Barta's rule for the spin-1/2 XXZ model on a sawtooth ring of three triangles

The bonds ⟨ij⟩ are 1–2, 1–3, 1–5, 1–6, 2–3, 3–4, 3–5, 4–5, 5–6. H = Σ J [SᵢˣSⱼˣ + SᵢʸSⱼʸ + Δ SᵢᶻSⱼᶻ], in the sector whose total Sᶻ is N below its maximum. Does Barta's rule, that E₀ ≥ min Hψ/ψ for positive ψ, apply to the lowest level E₀ of the sector named? Enclose that level.
  (a) N = 3; J = 4; Δ = 0; even under the site swap (1 3)(4 6) and odd under ↑ ↔ ↓
  (b) N = 3; J = 4; Δ = 4; even under the site swap (1 3)(4 6) and odd under ↑ ↔ ↓
  (c) N = 3; J = 4; Δ = 2; even under the site swap (1 3)(4 6) and odd under ↑ ↔ ↓
  (d) N = 3; J = 16 on 1–3, 1–5, 3–5 and 4 elsewhere; Δ = 2; odd under the site swap (1 3)(4 6) and odd under ↑ ↔ ↓

Bounds are rounded outwards (lower ones down, upper ones up).

(a) The amplitudes (with their weights) are ψ₁ on ↓↓↓↑↑↑ (2), ψ₂ on ↓↓↑↓↑↑ (4), ψ₃ on ↓↓↑↑↓↑ (4), ψ₄ on ↓↓↑↑↑↓ (4), ψ₅ on ↓↑↓↓↑↑ (4), ψ₆ on ↓↑↓↑↓↑ (2). The weight w counts the configurations that share an amplitude, up to a sign. H is symmetric for the squared norm Σ wψ², and ⟨H⟩ = Σ wψ(Hψ)/Σ wψ². Now
  (Hψ)₁ = 4ψ₂ + 4ψ₃
  (Hψ)₂ = 2ψ₁ + 2ψ₃ + 2ψ₄ − 2ψ₆
  (Hψ)₃ = 2ψ₁ + 2ψ₂ + 2ψ₃ + 2ψ₄ − 2ψ₅ + 2ψ₆
  (Hψ)₄ = 2ψ₂ + 2ψ₃
  (Hψ)₅ = −2ψ₃ + 2ψ₆
  (Hψ)₆ = −4ψ₂ + 4ψ₃ + 4ψ₅
The rule needs every off-diagonal element of H to be negative or zero. Around ψ₂ → ψ₁ → ψ₃ → ψ₂ the elements are 2, 4, 2. An odd number are positive, and changing the signs of amplitudes keeps the elements' product. So they cannot all be made negative, and the rule does not apply.

For an upper bound, ψ = (0, 1, −1, 0, −1, 2) has Hψ = (0, −6, 6, 0, 6, −12) and ⟨H⟩ = (−24 − 24 − 24 − 48)/(4 + 4 + 4 + 8) = −6. Yet (1, 1, 1, 1, 1, 2) goes to (8, 2, 10, 4, 2, 4), from which the rule would give the false E₀ ≥ 2.

Making every off-diagonal element negative can only lower E₀, as replacing ψ by |ψ| shows, and then the rule holds. That matrix maps (2, 2, 2, 1, 2, 3) to (−16, −16, −16, −8, −10, −24), so E₀ ≥ −8. Completing squares keeps the signs:
  ⟨ψ|H + 6|ψ⟩ = (4/3)(3ψ₁ + 2ψ₂ + 2ψ₃)² + (8/3)(ψ₂ + ψ₃ + 3ψ₄)² + 4(2ψ₂ − ψ₆)² + 8(ψ₃ + ψ₅ + ψ₆)² + 16(ψ₃ − ψ₅)² ≥ 0,
so E₀ ≥ −6. The bounds meet, so E₀ = −6.

(b) Now
  (Hψ)₁ = 4ψ₁ + 4ψ₂ + 4ψ₃
  (Hψ)₂ = 2ψ₁ − 12ψ₂ + 2ψ₃ + 2ψ₄ − 2ψ₆
  (Hψ)₃ = 2ψ₁ + 2ψ₂ − 10ψ₃ + 2ψ₄ − 2ψ₅ + 2ψ₆
  (Hψ)₄ = 2ψ₂ + 2ψ₃ + 4ψ₄
  (Hψ)₅ = −2ψ₃ − 12ψ₅ + 2ψ₆
  (Hψ)₆ = −4ψ₂ + 4ψ₃ + 4ψ₅ − 12ψ₆
Around ψ₂ → ψ₁ → ψ₃ → ψ₂ the elements are 2, 4, 2, so again the rule does not apply.

For an upper bound, ψ = (0, 1, −1, 0, −1, 2) has Hψ = (0, −18, 18, 0, 18, −36) and ⟨H⟩ = (−72 − 72 − 72 − 144)/(4 + 4 + 4 + 8) = −18. Yet (1, 1, 1, 1, 1, 2) goes to (12, −10, −2, 8, −10, −20), from which the rule would give the false E₀ ≥ −10.

With its off-diagonal elements made negative, H maps (2, 5, 5, 1, 5, 9) to (−32, −94, −94, −16, −88, −168), so E₀ ≥ −94/5 = −18.8. Better,
  ⟨ψ|H + 18|ψ⟩ = (8/3)(−ψ₃ + 3ψ₅ + ψ₆)² + (4/21)(−6ψ₂ + 8ψ₃ + 7ψ₆)² + (4/11)(11ψ₁ + 2ψ₂ + 2ψ₃)² + (8/11)(ψ₂ + ψ₃ + 11ψ₄)² + (1152/77)(ψ₂ + ψ₃)² ≥ 0,
so E₀ ≥ −18. The bounds meet, so E₀ = −18.

(c) Now
  (Hψ)₁ = 2ψ₁ + 4ψ₂ + 4ψ₃
  (Hψ)₂ = 2ψ₁ − 6ψ₂ + 2ψ₃ + 2ψ₄ − 2ψ₆
  (Hψ)₃ = 2ψ₁ + 2ψ₂ − 4ψ₃ + 2ψ₄ − 2ψ₅ + 2ψ₆
  (Hψ)₄ = 2ψ₂ + 2ψ₃ + 2ψ₄
  (Hψ)₅ = −2ψ₃ − 6ψ₅ + 2ψ₆
  (Hψ)₆ = −4ψ₂ + 4ψ₃ + 4ψ₅ − 6ψ₆
Around ψ₂ → ψ₁ → ψ₃ → ψ₂ the elements are 2, 4, 2, so again the rule does not apply.

For an upper bound, ψ = (0, 1, −1, 0, −1, 2) has Hψ = (0, −12, 12, 0, 12, −24) and ⟨H⟩ = (−48 − 48 − 48 − 96)/(4 + 4 + 4 + 8) = −12. Yet (1, 1, 1, 1, 1, 2) goes to (10, −4, 4, 6, −4, −8), from which the rule would give the false E₀ ≥ −4.

With its off-diagonal elements made negative, H maps (4, 7, 7, 2, 6, 12) to (−48, −92, −90, −24, −74, −152), so E₀ ≥ −92/7 ≥ −13.1429. Better,
  ⟨ψ|H + 12|ψ⟩ = (8/3)(−ψ₃ + 3ψ₅ + ψ₆)² + (4/7)(7ψ₁ + 2ψ₂ + 2ψ₃)² + (8/7)(ψ₂ + ψ₃ + 7ψ₄)² + (4/21)(−6ψ₂ + 8ψ₃ + 7ψ₆)² + (96/7)(ψ₂ + ψ₃)² ≥ 0,
so E₀ ≥ −12. The bounds meet, so E₀ = −12.

(d) The amplitudes (with their weights) are ψ₁ on ↓↓↑↓↑↑ (4), ψ₂ on ↓↓↑↑↓↑ (4), ψ₃ on ↓↓↑↑↑↓ (4), ψ₄ on ↓↑↓↓↑↑ (4). Configurations unrelated to these vanish in this sector. Now
  (Hψ)₁ = −12ψ₁ + 2ψ₂ − 8ψ₃ + 10ψ₄
  (Hψ)₂ = 2ψ₁ − 20ψ₂ + 2ψ₃ − 2ψ₄
  (Hψ)₃ = −8ψ₁ + 2ψ₂ − 4ψ₃ − 10ψ₄
  (Hψ)₄ = 10ψ₁ − 2ψ₂ − 10ψ₃ − 12ψ₄
Around ψ₃ → ψ₁ → ψ₄ → ψ₃ the elements are −8, 10, −10, so again the rule does not apply.

For an upper bound, ψ = (1, −1, 0, −1) has Hψ = (−24, 24, 0, 24) and ⟨H⟩ = (−96 − 96 − 96)/(4 + 4 + 4) = −24. Yet (2, 1, 2, 1) goes to (−28, −14, −32, −14), from which the rule would give the false E₀ ≥ −16.

With its off-diagonal elements made negative, H maps (11, 6, 8, 11) to (−318, −180, −242, −334), so E₀ ≥ −334/11 ≥ −30.3637. Better,
  ⟨ψ|H + 24|ψ⟩ = 4(ψ₁ + 2ψ₂ + ψ₃ − ψ₄)² + (4/11)(11ψ₁ − 9ψ₃ + 11ψ₄)² + (512/11)ψ₃² ≥ 0,
so E₀ ≥ −24. The bounds meet, so E₀ = −24.